Frustrating spins 1/2 on a triply bridged pair of tetrahedra

All 8 sites have spin s = 1/2. H = Σ J Sᵢ·Sⱼ over 15 bonds:
J = 3 on 1–2, 1–3, 1–4, 5–8, 6–8, 7–8
J = −1 on 2–7, 3–6, 4–5
J = x on 2–3, 2–4, 3–4, 5–6, 5–7, 6–7
As x rises from 0, bound the first point x* at which the ground state's total spin changes.

Bounds are rounded outwards (lower ones down, upper ones up), and the intercepts and slopes of the states' lines are rounded up. Percentages come from the printed bounds.

Write H = A + xB. For x ≤ 0, Lieb–Mattis applies to the sublattices {1,8} and {2…7}, of spins 2×1/2 = 1 and 6×1/2 = 3, so S = 2. Let E be the lowest energy with S = 2, and F that of the other 4 sectors. Certified diagonalization (<0.1 s) gives, at x = 0:
S | multiplets | energy ≥ | slope ⟨B⟩ ≤
0 | 14 | −6.757 | 1.151
1 | 28 | −7.034 | 1.482
2 | 20 | −8.052 | 1.500
3 | 7 | −2.251 | 1.501
4 | 1 | 3.749 | 1.501

Split B into solvable pieces, with S(…) summing spins:
  0.5 S(2,3,4)² ≥ 0.5×(1/2)×(3/2) = 0.375; likewise S(5,6,7)²
Subtract the squares' s(s+1) terms, 3×0.75 = 2.25. So B ≥ 2×0.375 − 2.25 = −1.5. By Weyl, F ≥ −7.034 − 1.5x while E's state at x = 0 gives E ≤ −8.051 + 1.5x, so x* ≥ 1.017/3 ≥ 0.339.

E and F are concave, so they lie above their chords and below their states' lines ⟨A⟩ + x⟨B⟩. The spin holds while one of E's lines is under F's chords, and has changed once one of F's lines is under E's chords. A coarse scan first finds the spin changed at x = 1.5, so start there.
x = 1.5: E ≥ −5.802 with line −8.05 + 1.499x, and F ≥ −7.047 (S = 0) with line −5.122 − 1.282x.
  −8.051 + 1.5x minus F's chord is −1.017 at 0 and 1.246 at 1.5, so x* ≥ 1.5×1.017/2.263 ≥ 0.67.
  −5.122 − 1.282x minus E's chord is 2.93 at 0 and −1.243 at 1.5, so x* ≤ 1.5×2.93/4.173 ≤ 1.06.
x = 0.9: E ≥ −6.702 with line −8.05 + 1.5x, and F ≥ −6.433 (S = 1) with line −6.425 − 0.007x.
  [0, 0.9] is safe: at worst, at 0.9, −6.701 < −6.433.
  −8.05 + 1.499x minus F's chord is −0.2679 at 0.9 and 1.2455 at 1.5, so x* ≥ 0.9 + 0.6×0.2679/1.5134 ≥ 1.006.
x = 1.08: E ≥ −6.432 with line −8.05 + 1.5x, and F ≥ −6.561 (S = 0) with line −5.51 − 0.972x.
  −8.05 + 1.499x minus F's chord is −0.2679 at 0.9 and 0.12992 at 1.08, so x* ≥ 0.9 + 0.18×0.2679/0.39782 ≥ 1.0212.
  −5.51 − 0.972x minus E's chord is 0.3172 at 0.9 and −0.12776 at 1.08, so x* ≤ 0.9 + 0.18×0.3172/0.44496 ≤ 1.0284.
x = 1.025: E ≥ −6.5141 with line −8.0508 + 1.4994x, and F ≥ −6.5088 (S = 0) with line −5.5887 − 0.8975x.
  [0.9, 1.025] is safe: at worst, at 1.025, −6.513 < −6.509.
  −8.0508 + 1.4994x minus F's chord is −0.005115 at 1.025 and 0.129552 at 1.08, so x* ≥ 1.025 + 0.055×0.005115/0.134667 ≥ 1.0270.
  −5.5887 − 0.8975x minus E's chord is 0.0054625 at 1.025 and −0.126 at 1.08, so x* ≤ 1.025 + 0.055×0.0054625/0.1314625 ≤ 1.0273.

So 1.0270 ≤ x* ≤ 1.0273. The width is 0.029% of the lower end, and Weyl's bound reached 33% of that end. To first order in x, S = 0 would cross at (−6.757 + 8.052)/(1.5 − 1.151) ≈ 3.71. Classical spins start to cant near 1.00. Further diagonalization finds a ground state with S = 0 at x = 1.03, 1.5, 2, 3, 5 and 10.